Relaxation rate of a facilitated spin chain with a softened constraint

In equilibrium the sites of an infinite chain independently hold 0 or 1, with probabilities 2/3 and 1/3. Site i is redrawn at rate 1 if at least one of the sets {i + 1} and {i + 2} holds only 1's, and at rate 1/10 otherwise. Bound the generator's gap Δ.

All bounds are rounded outwards (lower ones down, upper ones up). The percentage width comes from the printed bounds, as does the percentage after “at least”, which is rounded down.

Minus the generator is H = Σhᵢ, where hᵢ = g(1 − average over site i), and the rate g depends on the context, which is written with a dot for that site. Comparison with independent sites gives Δ ≥ 1/10.

On 2 free sites (in parentheses) between fixed ones, the nonzero blocks of H are
(00,01,10,11)00: [[2,−1,−1,0], [−2,12,0,−10], [−2,0,3,−1], [0,−20,−2,22]]/30, characteristic polynomial x(10x − 1)(50x² − 60x + 7), eigenvalues 0, 1/10, (6 − √22)/10, (6 + √22)/10
(00,01,10,11)01: [[11,−10,−1,0], [−20,30,0,−10], [−2,0,12,−10], [0,−20,−20,40]]/30, characteristic polynomial x(x − 1)(10x² − 21x + 5), eigenvalues 0, (21 − √241)/20, 1, (21 + √241)/20
(00,01,10,11)10 (and 1 more with this spectrum): [[2,−1,−1,0], [−2,3,0,−1], [−2,0,3,−1], [0,−2,−2,4]]/3, eigenvalues 0, 1 (×2), 2

On 3 free sites, the slowest blocks of H are
(000,001,010,011,100,101,110,111)00: [[3,−1,−1,0,−1,0,0,0], [−2,22,0,−10,0,−10,0,0], [−2,0,13,−1,0,0,−10,0], [0,−20,−2,32,0,0,0,−10], [−2,0,0,0,4,−1,−1,0], [0,−20,0,0,−2,32,0,−10], [0,0,−20,0,−2,0,23,−1], [0,0,0,−20,0,−20,−2,42]]/30, characteristic polynomial x(10x − 1)(50x² − 60x + 7)(2500x⁴ − 11000x³ + 15875x² − 8375x + 986), eigenvalues 0, 1/10, (6 − √22)/10, 0.162, 1.05, …
(000,001,010,011,100,101,110,111)01: [[12,−10,−1,0,−1,0,0,0], [−20,40,0,−10,0,−10,0,0], [−2,0,22,−10,0,0,−10,0], [0,−20,−20,50,0,0,0,−10], [−2,0,0,0,13,−10,−1,0], [0,−20,0,0,−20,50,0,−10], [0,0,−20,0,−2,0,32,−10], [0,0,0,−20,0,−20,−20,60]]/30, characteristic polynomial x(x − 1)(10x² − 21x + 5)(50x⁴ − 310x³ + 637x² − 487x + 100), eigenvalues 0, (21 − √241)/20, 0.319, 1, 1.18, …

A short certificate, checked exactly, is M = 0.55{h₂,h₃} + 0.25{h₃,h₄} + 0.2{h₄,h₅} + 0.6{h₁,h₃} + 0.1{h₂,h₄} + 0.3{h₃,h₅} + 0.3{h₁,h₄} + 0.7{h₂,h₅} + {h₁,h₅} + ΣᵢΣ_P aᵢ(P) g(P) Pᵢ ≥ 0, where h = Σg(P) P, with one projector P for each context:
context | g | a₁, a₂, a₃, a₄, a₅ | g − Σa
·00 | 1/10 | −0.01, −0.05, 0, 0, 0.01 | 0.15
·01 | 1 | 0.35, 0, 0.4, 0, 0.1 | 0.15
·10 | 1 | 0.03, 0.3, 0.23, 0.2, 0.09 | 0.15
·11 | 1 | −0.15, 0.4, 0.35, 0.2, 0.05 | 0.15
The anticommutators have total weight 1 at each distance up to 4, as in H², and farther terms commute and have products ≥ 0. So the translates of M add up to at most H² − 0.15H, and Δ ≥ 0.15.

Upper bounds. A test function Σₓe^(ikx)uₓ gives Δ ≤ f/S, its Dirichlet form over its variance, per site. Below, [w] is 1 where the string w occurs and 0 elsewhere. For u = [00000] at k = 0, f sums probability × rate × |change|² over one direction of each move that contributes: 0000(1→0)0000 256/19683 × 1/15 × 25; 0000(1→0)0001 128/19683 × 1/15 × 16; 0000(1→0)001 64/6561 × 1/15 × 9; 0000(1→0)01 32/2187 × 2/3 × 4; 0000(1→0)1 16/729 × 2/3 × 1; 1000(1→0)0000 128/19683 × 1/15 × 16; 1000(1→0)0001 64/19683 × 1/15 × 9; 1000(1→0)001 32/6561 × 1/15 × 4; 1000(1→0)01 16/2187 × 2/3 × 1; 100(1→0)0000 64/6561 × 1/15 × 9; 100(1→0)0001 32/6561 × 1/15 × 4; 100(1→0)001 16/2187 × 1/15 × 1; 10(1→0)0000 32/2187 × 1/15 × 4; 10(1→0)0001 16/2187 × 1/15 × 1; 1(1→0)0000 16/729 × 1/15 × 1. S is the Fourier sum of the covariances at all distances, and both come from unrounded values. The best few distinct bounds from each length of string, with k the best multiple of π/2 or π/3 for each u:
u | mean | covariance at distance 0, 1, … | k | S | f | Δ ≤
[0] | 2/3 | 2/9 | 0 | 2/9 | 2/15 | 3/5
[00] | 4/9 | 20/81, 8/81 | 0 | 4/9 | 92/405 | 23/45
[10] | 2/9 | 14/81, −4/81 | π | 22/81 | 58/405 | 29/55
[000] | 8/27 | 152/729, 80/729, 32/729 | 0 | 376/729 | 668/3645 | 167/470
[100] | 4/27 | 92/729, −16/729, −16/729 | π/2 | 124/729 | 232/3645 | 58/155
[0000] | 16/81 | 1040/6561, 608/6561, 320/6561, 128/6561 | 0 | 3152/6561 | 4832/32805 | 302/985
[00000] | 32/243 | 0.114, 0.0704, 0.0412, 0.0217, … | 0 | 0.3983 | 0.1167 | 0.293
[000000] | 64/729 | 0.0801, 0.0508, 0.0313, 0.0183, … | 0 | 0.308 | 0.0909 | 0.296
Optimizing u on 2, 3, 7, 9 sites (2, 4, 64, 256 parameters, 0.6 s) gives Δ ≤ 0.511, 0.332, 0.2617, 0.2593.

Lower bounds. Let εₘ be the least nonzero level of m consecutive terms with the worst fixed boundary. Terms more than 2 apart commute, so their products are ≥ 0, and ‖h‖ ≤ 1. Squaring the block and adding its translates, as Knabe did, then gives Δ ≥ (mεₘ − 2²)/(m − 2), which no length below makes positive. More flexibly, a semidefinite program makes Σᵢⱼhᵢhⱼ/(m − |i − j|) − γΣhᵢ/m + Y⊗1 − 1⊗Y ≥ 0 on the block, where Y acts on the excited states of m − 1 terms, within each class of strings that they connect. Over all translates Y cancels and only distant products are missing, so H² ≥ γH and Δ ≥ γ.
m | largest matrix | εₘ ≥ | that boundary | unknowns in Y | γ | seconds
3 | 8 | 1/10 | …00 | 24 | fails (≈ −0.0074) | 0.02
4 | 16 | 1/10 | …00 | 112 | 0.149 | 0.04
5 | 32 | 1/10 | …00 | 480 | 0.230 | 0.2
6 | 64 | 1/10 | …00 | 1984 | 0.248 | 3
7 | 128 | 0.099999 | …00 | 8064 | 0.2550 | 85
8 | 256 | 0.099999 | …00 | – | not run | 0.2

What mattered at m = 6. Each version of that inequality is limited by a worst block state (uncertified), whose products at distance 0, 1, … add up to about the best γ, in units of its energy. With Y = 0 it has ≈0, ≈0, ≈0, ≈0, ≈0, 100% of its energy on successive terms, whereas Y forces equal shares.
version | % of its energy in the leading contexts | products by distance | γ
Y = 0 | ·00: 100 | 0.1000, ≈0, ≈0, ≈0, ≈0, ≈0 | 0.0999
no products beyond distance 2 | ·00: 70, ·01: 20, ·10: 7, ·11: 3 | 0.368, −0.021, −0.207 | 0.140
full | ·00: 65, ·01: 23, ·10: 9, ·11: 3 | 0.412, −0.035, −0.195, 0.035, 0.024, 0.007 | 0.248

So 0.2550 ≤ Δ ≤ 0.2593, a width of 1.7% of the upper bound. The level ε₈ ≤ 0.100001, with ≈0, ≈0, ≈0, ≈0, ≈0, ≈0, ≈0, 100% of its energy on successive terms, lies at least 60% below Δ: the ends put it inside the bulk gap.